Sums of squares for the gap of a qutrit chain with a matrix-product ground state

On an infinite chain with the states |0⟩, |1⟩, |2⟩, Ω has amplitudes ⋯A(s₁)A(s₂)⋯, where
A(0) = [[1,−1], [1,−1]]
A(1) = [[1,1], [1,0]]
A(2) = [[1,−1], [1,1]]
In H = Σhᵢ, each h = 2P₁ + 3P₂ acts on 2 adjacent sites. The P's project on the spans of these orthogonal vectors (squared norms in brackets):
P₁: φ₁ = |00⟩ (1)
P₂: φ₂ = 2|01⟩ + |02⟩ (5); φ₃ = |10⟩ − 2|11⟩ + |12⟩ − |20⟩ + 2|21⟩ − |22⟩ (12); φ₄ = 2|01⟩ − 4|02⟩ + 3|10⟩ − 2|11⟩ − |12⟩ + 2|20⟩ − 2|21⟩ (42); φ₅ = 4|01⟩ − 8|02⟩ − 15|10⟩ − 10|11⟩ + 25|12⟩ − 5|20⟩ − 10|21⟩ + 15|22⟩ (1380)
Bound the bulk gap Δ.

All bounds are rounded outwards (lower ones down, upper ones up). The percentage width comes from the printed bounds.

The entries of A(s₁)A(s₂) give the 2-site states that occur in Ω:
(1,1): 2|10⟩ + 2|11⟩ + 2|12⟩
(1,2): |01⟩ − 2|02⟩ − 2|10⟩ + |11⟩ + |21⟩ − 2|22⟩
(2,1): |10⟩ + |11⟩ + |12⟩ + 2|20⟩ + 2|21⟩ + 2|22⟩
(2,2): |01⟩ − 2|02⟩ − |10⟩ + |11⟩ − |12⟩ − 2|20⟩ + |21⟩
They span 4 of 9 dimensions. Products of length 2 span all 2×2 matrices and 3 sites have exactly 4 zero-energy states. So on any longer stretch those differ only by their end indices, and Ω is the infinite chain's only one.

The transfer map E(X) = ΣA(s)XA(s)ᵀ is [[3,−1,−1,3], [3,0,−1,0], [3,−1,0,0], [3,0,0,2]] on X₁₁,X₁₂,X₂₁,X₂₂. From (x − 1)(x − 5)(x² + x + 3) = 0 its top eigenvalue is λ = 5, with left eigenvector L = [[6,−1], [−1,6]] and right R = [[2,1], [1,2]]. The next in modulus is 1.732e^(±0.59πi), so the correlation length is 0.943.

Upper bound. Superpose, with phases zˣ = e^(ikx), the states in which site x has B in place of A, where B(0) = e₁₂ + e₂₂, B(1) = −2e₁₂, B(2) = 2e₁₂ − 3e₂₂ in matrix units eᵢⱼ. A term of H feels only the copies with B under it, and each φ contributes:
φ | N = ⟨φ|BA + zAB⟩ | weight × tr(N†LNR)/‖φ‖²
φ₁ | e₁₁ − e₁₂ + e₂₁ − e₂₂ | 40
φ₂ | 3e₁₁ + (1+z)e₁₂ + 3e₂₁ + (1+z)e₂₂ | 168 + 60 cos k
φ₃ | −4ze₁₂ + 2ze₂₂ | 68
φ₄ | −2e₁₁ − 9ze₁₂ − 2e₂₁ + (2−11z)e₂₂ | 1058/7 − 4 cos k
φ₅ | −4e₁₁ + (−48+12z)e₁₂ − 4e₂₁ + (−68+2z)e₂₂ | 3836/23 − (700/23) cos k
The sum 95622/161 + (588/23) cos k, over λ²tr(LR) = 550, is the energy per site: 2034/1925 at k = 2π/3. Less their component −119/110 along Ω, copies 0,1,2,3 sites apart overlap by 1.08, −0.161, −0.143, 0.0471, and the Fourier sum of all overlaps is the squared norm per site, 1.483. So Δ ≤ 0.713. The single mode Σₓe^(ikx)(Oₓ − ⟨O⟩)Ω with O = |2⟩⟨1| and k = 2π/3 gives 1.93. Optimizing B on 1, 2, 3, 4, 5 sites (8, 24, 72, 216, 648 parameters, 4 s) gives Δ ≤ 0.659, 0.635, 0.633, 0.632, 0.632 at k = 29π/48.

Lower bounds. Let εₘ be the least nonzero level of m consecutive terms with open ends. Terms more than 1 apart commute, so their products are ≥ 0, and ‖h‖ ≤ 3. Squaring the block and adding its translates, as Knabe did, then gives Δ ≥ (mεₘ − 3)/(m − 1), which no length below makes positive. Gosset and Mozgunov's weights j(m + 1 − j) on the terms give (25/21)(ε₄ − 3/5) at m = 4. More flexibly, a semidefinite program makes Σᵢⱼhᵢhⱼ/(m − |i − j|) − γΣhᵢ/m + Y⊗1 − 1⊗Y ≥ 0 on the block, where Y acts on the excited states of m − 1 terms, within each class of strings that they connect. Over all translates Y cancels and only distant products are missing, so H² ≥ γH and Δ ≥ γ.
m | largest matrix | εₘ ≥ | Gosset–Mozgunov | unknowns in Y | γ | seconds
2 | 26 | 0.6197 | none | 11 | 0.0999 | 0.02
3 | 80 | 0.6389 | none | 254 | 0.584 | 0.1
4 | 242 | 0.6431 | 0.0513 | 2927 | 0.619 | 11

What mattered at m = 3. Each version of that inequality is limited by a worst block state (uncertified), whose products at distance 0, 1, … add up to about the best γ, in units of its energy. With Y = 0 it has 31, 52, 17% of its energy on successive terms, whereas Y forces equal shares.
version | % of its energy in the leading parts of h | products by distance | γ
Y = 0 | P₂: 79, P₁: 21 | 2.789, −3.185, 0.039 | none
no products beyond distance 1 | P₂: 82, P₁: 18 | 2.823, −2.544 | 0.279
full | P₂: 86, P₁: 14 | 2.858, −2.369, 0.096 | 0.584
The best trial state puts 12, 88% of its energy in P₁, P₂.

So 0.619 ≤ Δ ≤ 0.632, a width of 2.1% of the upper bound. A ring of 9 sites has gap 0.645 (uncertified), but these bounds are for the infinite chain.